Relaxation rate of a birth–death process with stimulated and spontaneous emission

A count n = 0, 1, 2, … rises by one at rate b(n) = 12n²/(n² + 9) + 0.5(n + 1) (cooperative self-activation + stimulated and spontaneous emission) and falls by one at rate d(n) = 2n + 0.02n(n − 1)(n − 2) (decay + three-body loss). Bound the generator's gap Δ, with no cut-off on n.

Bounds are rounded outwards (lower ones down, upper ones up), and the constant B in Hardy's inequality is rounded up. Percentages come from the printed bounds.

For any observable f, the differences f(n+1) − f(n) decay under a tridiagonal matrix whose row n is −d(n), a(n) = b(n) + d(n+1), −b(n+1). Constants drop out, so its lowest level is Δ. A positive trial vector with successive ratios v(n) gives Chen's Barta-type bound Δ ≥ inf κ(n), κ = a(n) − d(n)/v(n−1) − b(n+1)v(n).
With v = 1, κ = (3n⁶ + 3n⁵ + 126n⁴ + 147n³ + 1641n² − 9720n + 1350)/[50(n² + 9)(n² + 2n + 10)], and runs 0.3, −0.992, −0.688, 0.18, 1.08, 1.92, …. Its least value is at n = 1, and gives no bound.

From π(n+1)/π(n) = b(n)/d(n+1), the equilibrium π runs 0.519, 0.130, 0.071, 0.061, 0.057, 0.052, 0.043, 0.031, 0.019, 0.010, 0.0047, …, with median 0. Hardy's inequality gives Δ ≥ 1/(4B), where B is the largest product of a tail's probability and the resistance Σ1/(πb) between it and the median. From the unrounded π, the largest is 0.2797 × 10.05 for n ≥ 3. So Δ ≥ 1/(4 × 2.82) ≥ 0.0886.

To force κ ≥ x, take p(n) = b(n+1)v(n) from the pivots p(n) = a(n) − x − b(n)d(n)/p(n−1). Long values of b, d and a are shown to five digits, but used unrounded:
n | b | d | a | p at x = 0.42, rounded down | at 0.43, up
0 | 0.5 | 0 | 2.5 | 2.08 | 2.07
1 | 2.2 | 2 | 6.2 | 3.664 | 3.645
2 | 135/26 | 4 | 7353/650 | 5.223 | 5.185
3 | 8 | 6.12 | 16.48 | 6.686 | 6.608
4 | 10.18 | 8.48 | 21.38 | 8.048 | 7.887
5 | 201/17 | 11.2 | 2229/85 | 9.349 | 9.004
6 | 13.1 | 14.4 | 31.3 | 10.7 | 9.92
7 | 410/29 | 18.2 | 36.858 | 12.39 | 10.49
8 | 2193/146 | 22.72 | 43.101 | 15.13 | 10.14
9 | 15.8 | 28.08 | 50.2 | 20.45 | 6.017
10 | 3599/218 | 34.4 | 58.309 | – | −36.5
As p(9) ≥ b(10), continue with v = 1. Then κ(10 + j) − 0.42 ≥ (3j⁶ + 183j⁵ + 4755j⁴ + 67305j³ + 547392j² + 2416242j + 4477680)/[50(j² + 22j + 130)(j² + 20j + 109)] ≥ 0, so Δ ≥ 0.42. The pivot −36.5 shows that a finite block has a level at or below 0.43, so Δ ≤ 0.43.

The same two tests, with x optimized:
pivots kept | tail v | Δ ≥ | Δ ≤ | width over the best upper bound | seconds
2 | 1 | none | 1.56 | – | 0.2
5 | 1 | 0.0131 | 0.637 | 146% | 0.2
7 | 1 | 0.353 | 0.485 | 31% | 0.2
9 | 1 | 0.4186 | 0.439 | 4.8% | 0.2
11 | 1 | 0.42614 | 0.4282 | 0.48% | 0.2
14 | 1 | 0.426777 | 0.426807 | 0.0070% | 0.2
16 | 1 | 0.426783 | 0.426785 | <0.001% | 0.2

So 0.426783 ≤ Δ ≤ 0.426785, a width of under 0.001% of the upper bound. Hardy reaches 21% of that bound. The test function n has ⟨b⟩/Var n ≈ 4.16/6.08, about 1.60 times that bound (uncertified).